Weighted clusters for the spin-1/2 Heisenberg model in a field on a four-coordinated cubic net, J = (1, 0.5), h = 1

Spins 1/2 sit on an infinite four-coordinated cubic net. Its 3D cell has twelve sites (A1 to A12), and A9(1,0,1) is A9 shifted by (1,0,1) cells. Each cell's 24 bonds form two symmetry classes:
class 1, J₁ = 1: A1–A2, A1–A7, A2–A4, A3–A10, A3–A12, A4–A7, A5–A6, A5–A8, A6–A9, A8–A9, A10–A11, A11–A12 (making squares)
class 2, J₂ = 0.5: A1–A3, A1–A9(1,0,1), A2–A5, A2–A12, A3–A9(0,0,1), A4–A6, A4–A10(1,1,0), A5–A12(0,1,0), A6–A10(0,0,−1), A7–A8(1,0,1), A7–A11(1,1,0), A8–A11(0,1,0) (making chains)
H = Σ J Sᵢ·Sⱼ − h Σ Sᶻᵢ counts each bond once, with h = 1 and ħ = 1. Bound the ground-state energy per site, e.

Bounds are rounded outwards (lower ones down, upper ones up). Gaps and percentages come from the printed numbers.

Let c₁, c₂ be the means of ⟨S·S⟩ over each class and m that of ⟨Sᶻ⟩ over the sites. Then e = c₁ + 0.5 c₂ − m. Let each bond take the field (1/3)|J| from each end. One bond splits by its total Sᶻ, with levels −0.75, 0.25, −1/12, 7/12 in class 1; −0.375, 0.125, −1/24, 7/24 in class 2. Term by term, e ≥ −0.75 − 0.375 = −1.1250.

Any state bounds e from above. These repeat a unit along the given cell vectors, perhaps with commuting or disjoint gates on top, so that interval arithmetic can evaluate them on the infinite lattice.
optimized unit | repeated by | e ≤
24 unentangled spins | (1,1,2) (1,0,0) (0,1,0) | −0.4226
24 spins with 48 commuting gates exp(−iθSᶻSᶻ), one a bond, in local axes | (1,1,2) (1,0,0) (0,1,0) | −0.5242
two 12-site clusters | (1,1,2) (1,0,0) (0,1,0) | −0.5389
two 12-site clusters joined by four 4-site, two 3-site and one 2-site gate | (1,1,2) (1,0,0) (0,1,0) | −0.5483

For Anderson's cluster bound, spread one cell's total couplings, 12 for c₁, 6 for c₂ and −12 for m, over the matching terms in a cluster, to make an operator W. Averaged over its symmetry copies, ⟨W⟩ = 12e in the ground state, so e ≥ λ/12 for its lowest eigenvalue λ. The weights can be tuned, and other terms added with weights that cancel over equivalent places, since neither changes that average. These are six of 50 clusters tried with tuned weights, each the best trade-off of bound and simplicity in its size range, except V, picked as a weaker contrast:
I, A1 with its four neighbours and one further site: A1, A2, A7, A4, A3, A9(1,0,1)
II, a class-1 bond with its six neighbours: A1, A2, A4, A7, A3, A12, A5, A9(1,0,1)
III, A1 with its four neighbours and five further sites: A1, A2, A7, A4, A3, A9(1,0,1), A12, A8(1,0,1), A5, A11(1,1,0)
IV, a class-1 square with its eight neighbours: A1, A2, A4, A7, A3, A5, A6, A12, A8(1,0,1), A9(1,0,1), A10(1,1,0), A11(1,1,0)
V, a 9-site ring with three of its 15 neighbours: A1, A2, A5, A12(0,1,0), A11(0,1,0), A7(−1,0,0), A8(0,0,1), A9(0,0,1), A3, A8, A12, A1(−1,0,0)
VI, a class-1 bond with its six neighbours and six further sites: A1, A2, A4, A7, A3, A12, A5, A9(1,0,1), A6, A8(1,0,1), A10, A11, A10(1,1,0), A11(1,1,0)

The table has certified lower bounds on e, with the number of free weights in brackets. The gap is from a row's best bound to the best trial state's energy, relative to that energy's magnitude, 0.5483.
cluster | sites | bonds by class | equal weights | tuned weights | added pair terms | added three-site terms | gap | seconds
I | 6 | 4+2 | −0.7742 | −0.6330 (4) | −0.6297 (8) | −0.6289 (15) | 15% | 0.5
II | 8 | 5+4 | −0.7225 | −0.6197 (7) | −0.6131 (21) | −0.6088 (60) | 11% | 2
III | 10 | 6+6 | −0.7309 | −0.6111 (9) | −0.6032 (37) | −0.5981 (174) | 9.1% | 21
IV | 12 | 8+8 | −0.6679 | −0.6031 (2) | −0.5998 (4) | −0.5972 (8) | 8.9% | 3
V | 12 | 6+9 | −0.7799 | −0.7763 (2) | −0.7761 (6) | −0.7761 (11) | 42% | 2
VI | 14 | 11+8 | −0.6416 | −0.5985 (16) | −0.5917 (76) | not run | 7.9% | 68
On VI, tuned weights close 46% of the gap from −0.6416 and added pair terms 7.3%. The 10 sites of III beat the 12 of V by 0.178.

Number the sites of IV from 1 to 12. Each row's terms share its weight evenly.
for | terms | equal weight | mean in a ground state of that W | tuned weight
c₁ | 1–2, 1–4, 2–3, 3–4 | 6 | −0.451 | 11.5
c₁ | 5–8, 6–7, 9–10, 11–12 | 6 | −0.703 | 0.5
c₂ | 1–5, 1–10, 2–6, 2–8, 3–7, 3–11, 4–9, 4–12 | 6 | −0.181 | 6
m | 1, 2, 3, 4 | −4 | 0.000 | −10.2
m | 5, 6, 7, 8, 9, 10, 11, 12 | −8 | 0.000 | −1.8
Equal weights let c₁ be −0.703 on 5–8 but −0.451 on the equivalent 1–2. Tuning gives these two terms the weights 0.13 and 2.9, and both means become −0.382 in a mixture of the tuned W's lowest states. For total Sᶻ = −1, 0, 1, 2, 3, W's lowest levels are −6.8567, −7.1235, −7.2373, −7.2357, −7.1283, and no other sector goes below the least of them. With these rounded weights, interval Cholesky factorization proves W ≥ −7.2374, so e ≥ −0.6032. The table's −0.6031 comes from a separate certificate, with the weights tuned to seven decimals.

That optimum still tells apart operators that the lattice makes equivalent. Added terms equalize the set below, the best of up to four tried, using one of the two further free weights.
added terms | mean beforehand | weight
Sᶻ₁Sᶻ₂, Sᶻ₁Sᶻ₄, Sᶻ₂Sᶻ₃, Sᶻ₃Sᶻ₄ | −0.096 | −2.5
Sᶻ₅Sᶻ₈, Sᶻ₆Sᶻ₇, Sᶻ₉Sᶻ₁₀, Sᶻ₁₁Sᶻ₁₂ | −0.073 | 2.5
The five earlier weights are now 12.5, −0.5, 6, −9.8, −2.2. With this rounding, W ≥ −7.1974, so e ≥ −0.5998, a gain of 0.0034.

The best lower bound is the table's entry for VI with added pair terms, whose certificate isn't printed. So −0.5917 ≤ e ≤ −0.5483, which is 0.1257 to 0.1691 below the unentangled state's −0.4226. Diagonalizing 12 sites with periods (1,0,0) (0,1,0) (0,0,1) gives an uncertified −0.5193, which the upper bound rules out for the infinite lattice.
uncertified mean | optimum of cluster VI | best trial state | difference × coefficient in e
c₁ | −0.3649 | −0.3754 | −0.0105
c₂ | −0.2514 | −0.1445 | 0.0535
m | 0.1011 | 0.1007 | 0.0004
The last column adds up to 0.0434, which is cluster VI's gap.

Retuning cluster IV, without added terms, at other values of h gives these bounds, beside its uncertified means:
h | e ≥ | c₁ | c₂ | m
0.25 | −0.5659 | −0.44 | −0.25 | 0.01
0.5 | −0.5711 | −0.43 | −0.25 | 0.03
0.75 | −0.5830 | −0.40 | −0.26 | 0.07
1.25 | −0.6318 | −0.33 | −0.24 | 0.14
1.5 | −0.6720 | −0.31 | −0.23 | 0.17
2 | −0.7812 | −0.21 | −0.15 | 0.25
Used as a trial state at another h, the original ground state has energy e + (−m)(h − 1), which can't be below that row's bound. Since e ≤ −0.5483, h = 2 gives m ≤ (−0.7812 + 0.5483)/(−1) ≤ 0.233 and h = 0.25 gives m ≥ (−0.5659 + 0.5483)/0.75 ≥ −0.024.